The 5fπ level of CB¹⁰⁺ at R = 0.8 bohr

An electron in ℝ³ has H = −½Δ − 6/r_A − 5/r_B in atomic units, with A and B fixed 0.8 apart. In ξ = (r_A+r_B)/0.8 and η = (r_B−r_A)/0.8, 5fπ has axial angular momentum m = 1, one node in ξ and 2 nodes in η. We enclose the 5fπ eigenvalue E.

Bounds are rounded outwards (lower ones down, upper ones up). Gaps and percentages come from the printed numbers, unless stated otherwise.

At R = 0 the level is the 5f state of charge 11, at −121/50. 3pπ, 4dπ and 5fπ never cross, so at large R they end at −2 (n = 3 on A), −25/18 (n = 3 on B) and −9/8 (n = 4 on A), 5fπ with parabolic numbers n₁ = 1, n₂ = 1. The united-atom series −121/50 − (121/875)R² estimates −2.5085, without proof.

With E = −(25/8)p², 2r_Ar_B(H−E) splits into
X = −∂(ξ²−1)∂ + 1/(ξ²−1) + p²(ξ²−1) − 8.8ξ on ξ > 1 and Y = −∂(1−η²)∂ + 1/(1−η²) + p²(1−η²) − 0.8η on |η| < 1.
Let α be X's second eigenvalue, and β Y's third. Both grow with p, and they cancel at the p of 5fπ. So any p and λ with α ≥ λ ≥ −β prove E ≥ −(25/8)p², and the reverse inequalities prove the reverse.

For a lower bound take p = 0.9 and λ = −12.4, and put ν = 8.8/2p = 44/9 and x = 1.8(ξ−1). Expand in Laguerre functions, f = √x e^(−x/2) Σ cₖLₖ⁽¹⁾(x), whose squared norms go as the binomials C(k+1,1). X is the diagonal 3.6(k+1) − ν(ν−1) − 8.8, plus D†D with D = x d/dx + x/2 − 35/9, minus 0.9/(x+3.6). D†D is a sum of squares that link neighbouring k. The last term is −1/4 plus more squares, since f²x/(x+3.6) is the minimum of (f−d)² + xd²/3.6 over a second series d with coefficients dₖ. Dropping the squares that reach k ≥ 4 can only lower X + 12.4. It leaves a diagonal tail ≥ 2.33 and this form, exact in the proof and rounded here:
−12.06c₀² − 16.92c₁² − 14.59c₂² − 5.049c₃² + (3.389c₀ + 2c₁)² + 2(2.389c₁ + 3c₂)² + 3(1.389c₂ + 4c₃)² + 0.25(c₀ − d₀)² + 0.5(c₁ − d₁)² + 0.75(c₂ − d₂)² + (c₃ − d₃)² + 0.1389(d₀ − d₁)² + 0.4167(d₁ − d₂)² + 0.8333(d₂ − d₃)².
Gaussian elimination, here and below on the exact form, gives the pivots 0.389 (d₀), −0.488 (c₀), 1.02 (d₁), 90.1 (c₁), 1.82 (d₂), 7.45 (c₂), 1.44 (d₃), 6.56 (c₃). Each negative one counts an eigenvalue under λ, and with one negative pivot, α ≥ −12.4.

On series Σ (2l+1)uₗPₗ⁽¹⁾(η) of associated Legendre functions, Y − 12.4 has the form Σ C(l+1,2)[(2l+1)(l²+l−13.2)uₗ² + 0.8(l+2)(uₗ−uₗ₊₁)² + 0.81(l+2)(l+3)(uₗ−uₗ₊₂)²/(2l+3)]. Dropping the squares that reach l ≥ 7 leaves a tail ≥ 42.8 and this symmetric 6×6 band matrix:
l | diagonal | to l+1 | to l+2 | pivot
1 | −29.26 | −2.4 | −1.944 | −29.3
2 | −89.06 | −9.6 | −6.943 | −88.9
3 | 1.344 | −24 | −16.2 | 2.48
4 | 721.9 | −48 | −30.93 | 504
5 | 2920 | −84 | – | 2735
6 | 7977 | – | – | 7972
With 2 negative pivots, β ≥ 12.4 and E ≥ −(25/8)(0.9)² ≥ −2.532.

For an upper bound keep every square, but set the coefficients with k ≥ 4 or l ≥ 7 to zero, which can only raise α and β. At p = 0.892, λ = −12.5 and ν = 1100/223, X + 12.5 gives
−12.38c₀² − 17.63c₁² − 15.74c₂² − 6.709c₃² + (3.433c₀ + 2c₁)² + 2(2.433c₁ + 3c₂)² + 3(1.433c₂ + 4c₃)² + 4(0.4327c₃)² + 0.25(c₀ − d₀)² + 0.5(c₁ − d₁)² + 0.75(c₂ − d₂)² + (c₃ − d₃)² + 0.1401(d₀ − d₁)² + 0.4204(d₁ − d₂)² + 0.8408(d₂ − d₃)² + 1.401d₃²,
with pivots 0.390 (d₀), −0.508 (c₀), 1.03 (d₁), 88.7 (c₁), 1.83 (d₂), 6.55 (c₂), 2.84 (d₃), −2.10 (c₃), so α < −12.5. Y − 12.5 gives Σ C(l+1,2)[(2l+1)(l²+l−13.3)uₗ² + 0.8(l+2)(uₗ−uₗ₊₁)² + 0.795664(l+2)(l+3)(uₗ−uₗ₊₂)²/(2l+3)]:
l | diagonal | to l+1 | to l+2 | pivot
1 | −29.59 | −2.4 | −1.910 | −29.6
2 | −90.68 | −9.6 | −6.820 | −90.5
3 | −3.177 | −24 | −15.91 | −2.07
4 | 712.2 | −48 | −30.38 | 975
5 | 2955 | −84 | – | 3060
6 | 8164 | – | – | 8161
With 3 negative pivots, β < 12.5 and E < −2.486.

Keeping N Laguerre and L Legendre terms, and tuning p, gives these bounds on E. The spreads are the distances between the two bounds on α, and on β, at the true p.
N | L | α spread | β spread | lower | upper | gap/(−E) | time
0 | 0 | – | – | −4.01 | none | – | 8 ms
3 | 4 | 2 | 0.4 | −2.68 | −2.34 | 14% | 9 ms
4 | 6 | 0.01 | 4×10⁻⁵ | −2.5049 | −2.5027 | 0.088% | 8 ms
5 | 6 | 0.0002 | 4×10⁻⁵ | −2.504555 | −2.504520 | 0.0014% | 20 ms
6 | 8 | 1×10⁻⁵ | 9×10⁻¹⁰ | −2.5045423 | −2.5045407 | 6.4×10⁻⁵% | 10 ms
8 | 8 | 1×10⁻⁷ | 9×10⁻¹⁰ | −2.504541876 | −2.504541855 | 8.4×10⁻⁷% | 10 ms
The first row, with no squares, solves 8p + 4.4/p − 19.36/p² = −2.15. With long cuts but one whole group of squares omitted, the bound is −3.69 without D†D (47% too low), −2.64 without 0.8(1−η) (5.4% too low), −2.573 without p²(1−η²) (2.7% too low) and −2.524 without the differences of the dₖ (0.78% too low). The estimate −2.5085 was 0.16% too low.

Uncertified, the eigenfunctions of X and Y for 5fπ have ⟨ξ⟩ = 3.884, ⟨ξ²⟩ = 21.16, ⟨η⟩ = −0.013 and ⟨η²⟩ = 0.464. So ⟨1/r_A⟩ = (5/2)(3.884 − 0.013)/(21.16 − 0.464) = 0.468, ⟨1/r_B⟩ = (5/2)(3.884 + 0.013)/(21.16 − 0.464) = 0.471. Their unrounded values give ⟨−½Δ⟩ = 2.65 and, by the virial theorem, dE/dR = −0.19.

Going through the components of 5f, cuts that reach a gap of 0.01% before rounding give:
level | ξ, η nodes | p | N | L | E
5fσ | 1, 3 | 0.91 | 5 | 6 | [−2.5672, −2.5670]
5fπ | 1, 2 | 0.90 | 5 | 5 | [−2.5047, −2.5045]
5fδ | 1, 1 | 0.88 | 4 | 4 | [−2.4063, −2.4061]
5fφ | 1, 0 | 0.86 | 4 | 3 | [−2.3034, −2.3031]
This proves 5fσ < 5fπ < 5fδ < 5fφ.